Choosing moments to bound the energy of 1,1′-binaphthyl in the Hubbard model

The molecule is C₂₀H₁₄, with the SMILES c1ccc2c(-c3cccc4ccccc34)cccc2c1. Its 20 carbons, numbered in that order, have one π orbital each, and the 23 bonds are 1–2–…–15, 16–17–18–19–20, 1–20, 4–19, 5–16, 6–15 and 10–15. The Hamiltonian is H = −t Σ hᵢⱼ + U Σ nᵢ↑nᵢ↓, where hᵢⱼ = Σσ (c†ᵢσ cⱼσ + h.c.) hops along a bond. Here t = 1 and U = 1.5, so energies are in units of t.

E₀ is the lowest energy of this finite lattice model with 20 π electrons. Which of nine families of constraints raise a lower bound on it most cheaply?

Bounds are rounded outwards (lower ones down, upper ones up), and in the table of candidates, shares between 1.5% and 2% are rounded down. Unless stated otherwise, gaps and percentages come from the printed numbers.

The Hückel levels are ±2.468, ±2.244, ±1.760, ±1.580, ±1.448, ±1.180, ±1 (twice), ±0.772 and ±0.443, so 20 free electrons close a shell below a gap of 0.886, at a total of −27.79. With the interaction, the best determinant found gives E₀ ≤ −20.289, and a matrix-product state of bond dimension 200 gives E₀ ≤ −21.011. Their difference, 0.722, serves as the correlation energy.

A ground state makes the matrix ⟨A†B⟩ positive semidefinite for A, B in any list of operators, and has ⟨A†(Σnᵢ − 20)⟩ = 0, so the least ⟨H⟩ under these conditions is a lower bound. The first list has 1, cᵢσ, nᵢ, nᵢ↑nᵢ↓, cᵢ↑cᵢ↓, the spins Sᵢ and their adjoints. Averaging over spin rotations, particle–hole conjugation and the twofold symmetry of H leaves 465 unknown moments, and the bound is −27.790, which up to rounding is no better than dropping the interaction. No state has the optimal moments found. They make atom 8 empty, single and double with probabilities p₀ = 0.000, p₁ = 1.000 and p₂ = 0.000, for which Cauchy–Schwarz limits √(⟨h₇₈⟩² + ⟨h₈₉⟩²) to √(8p₁)(√p₀ + √p₂) = 0.00, yet they have √(1.242² + 1.425²) = 1.89.

At atom 4 the equations of motion are
  [c₄↑, H] = −c₃↑ − c₅↑ − c₁₉↑ + 1.5n₄↓c₄↑,
  [n₄↓c₄↑, H] = 1.5n₄↓c₄↑ − (n₄↓c₃↑ − S⁻₄c₃↓ + c†₃↓c₄↑c₄↓) − (n₄↓c₅↑ − S⁻₄c₅↓ + c†₅↓c₄↑c₄↓) − (n₄↓c₁₉↑ − S⁻₄c₁₉↓ + c†₁₉↓c₄↑c₄↓).
They suggest some of these nine candidates, each taken together with adjoints, spin-rotated images and i ↔ j:
- Hubbard operators: nᵢ↓cᵢ↑ on the 20 atoms
- bond hops: c†ᵢσ cⱼσ′ on the 23 bonds
- bond pairs: cᵢσ cⱼσ′ on the 23 bonds
- spin-dressed electrons: Sᶻᵢcⱼ↑ + S⁻ᵢcⱼ↓ on the 23 bonds
- pair-dressed holes: c†ⱼ↓cᵢ↑cᵢ↓ on the 23 bonds
- spin-3/2 operators: S⁺ᵢcⱼ↓ on the 23 bonds
- exchange operators: Sᵢ·Sⱼ on the 23 bonds
- two-site density matrices: ρ ⪰ 0 on the 23 bonds
- three-site density matrices: ρ ⪰ 0 on the 32 connected triples

Each round tries every candidate left. The table gives the share of the remaining gap that it closes, and in brackets the moments that it adds. Of those that close at least 2% and a third of the round's largest share, the best per added moment is kept. A row ends when its family is kept. Nothing tried in round 4 reaches 2%, so we stop there. Figures for sets whose bounds aren't printed use unrounded values.

candidate | round 1 | round 2 | round 3 | round 4
Hubbard operators | 93% (145)
bond hops | 77% (719) | 0% (719) | 1.8% (703) | 0% (703)
bond pairs | 39% (264) | 0% (264) | 0% (248) | 0% (248)
spin-dressed electrons | 0% (467) | 53% (662)
pair-dressed holes | 42% (439) | 9% (646) | 1% (1120) | 1% (1120)
spin-3/2 operators | 0% (292) | 0% (280) | 3% (232)
exchange operators | 0% (339) | 0% (339) | 0% (339) | 0% (339)
two-site density matrices | 27% (12) | 0% (0) | 0% (0) | 0% (0)
three-site density matrices | 63% (588) | 11% (544) | 4% (464) | 1.5% (464)

round | added | moments | largest block | seconds for the kept set | E₀ ≥ | gap/correlation energy
1 | Hubbard operators | 610 | 20 | 0.3 | −21.506 | 69%
2 | spin-dressed electrons | 1272 | 43 | 1.6 | −21.246 | 33%
3 | spin-3/2 operators | 1504 | 43 | 2.8 | −21.239 | 32%

The spin-dressed electrons work together with the Hubbard operators: they raise the bound by under 0.001 in round 1, but by 0.260 in round 2. Once the Hubbard operators are in, the gain from bond hops falls from 5.224 to under 0.001. Leaving one family out of the final set multiplies its gap by 30 (Hubbard operators), 2.2 (spin-dressed electrons) and 1.03 (spin-3/2 operators).

Here are some uncertified moments of the optima found, beside the symmetry-averaged trial state's. Spin correlations are left out where the energy needn't fix them yet.

moment | round 1 | round 2 | round 3 | trial state
⟨n₁↑n₁↓⟩ | 0.174 | 0.188 | 0.188 | 0.199
⟨n₂↑n₂↓⟩ | 0.173 | 0.187 | 0.188 | 0.199
⟨n₃↑n₃↓⟩ | 0.167 | 0.184 | 0.184 | 0.197
⟨n₄↑n₄↓⟩ | 0.183 | 0.199 | 0.199 | 0.211
⟨n₅↑n₅↓⟩ | 0.176 | 0.194 | 0.195 | 0.207
⟨n₇↑n₇↓⟩ | 0.165 | 0.183 | 0.183 | 0.199
⟨n₈↑n₈↓⟩ | 0.175 | 0.188 | 0.189 | 0.199
⟨h₁₂⟩ | 1.195 | 1.187 | 1.187 | 1.174
⟨h₁,₂₀⟩ | 1.354 | 1.378 | 1.379 | 1.405
⟨h₂₃⟩ | 1.342 | 1.368 | 1.368 | 1.397
⟨h₃₄⟩ | 1.114 | 1.113 | 1.116 | 1.101
⟨h₄₅⟩ | 0.975 | 0.986 | 0.987 | 0.993
⟨h₄,₁₉⟩ | 1.013 | 1.026 | 1.023 | 1.044
⟨h₅₆⟩ | 0.847 | 0.824 | 0.825 | 0.782
⟨S₁·S₂⟩ | – | −0.205 | −0.197 | −0.179
⟨S₁·S₂₀⟩ | – | −0.272 | −0.264 | −0.261
⟨S₂·S₃⟩ | – | −0.268 | −0.260 | −0.258
⟨S₃·S₄⟩ | – | −0.177 | −0.172 | −0.154
⟨S₄·S₅⟩ | – | −0.141 | −0.134 | −0.122
⟨S₄·S₁₉⟩ | – | −0.145 | −0.139 | −0.134

With the multipliers checked in interval arithmetic, the families kept give −21.239 ≤ E₀ ≤ −21.011. For other values of U, here is the bracket with the first list and Hubbard operators, and the share of it that one more family closes.

U | 1 | 2 | 4 | 8 | 16
E₀ ≤ | −23.106 | −19.078 | −13.060 | −7.324 | −3.796
E₀ ≥ | −23.346 | −19.882 | −15.011 | −9.702 | −5.453
bond hops | 0% | 0% | 0% | 0% | 0%
bond pairs | 0% | 0% | 0% | 0% | 0%
spin-dressed electrons | 50% | 53% | 50% | 50% | 54%
pair-dressed holes | 9% | 8% | 6% | 4% | 2%
spin-3/2 operators | 0% | 0% | 0% | 0% | 0%
exchange operators | 0% | 0% | 0% | 0% | 0%
two-site density matrices | 0% | 0% | 0% | 0% | 0%
three-site density matrices | 9% | 12% | 16% | 26% | 36%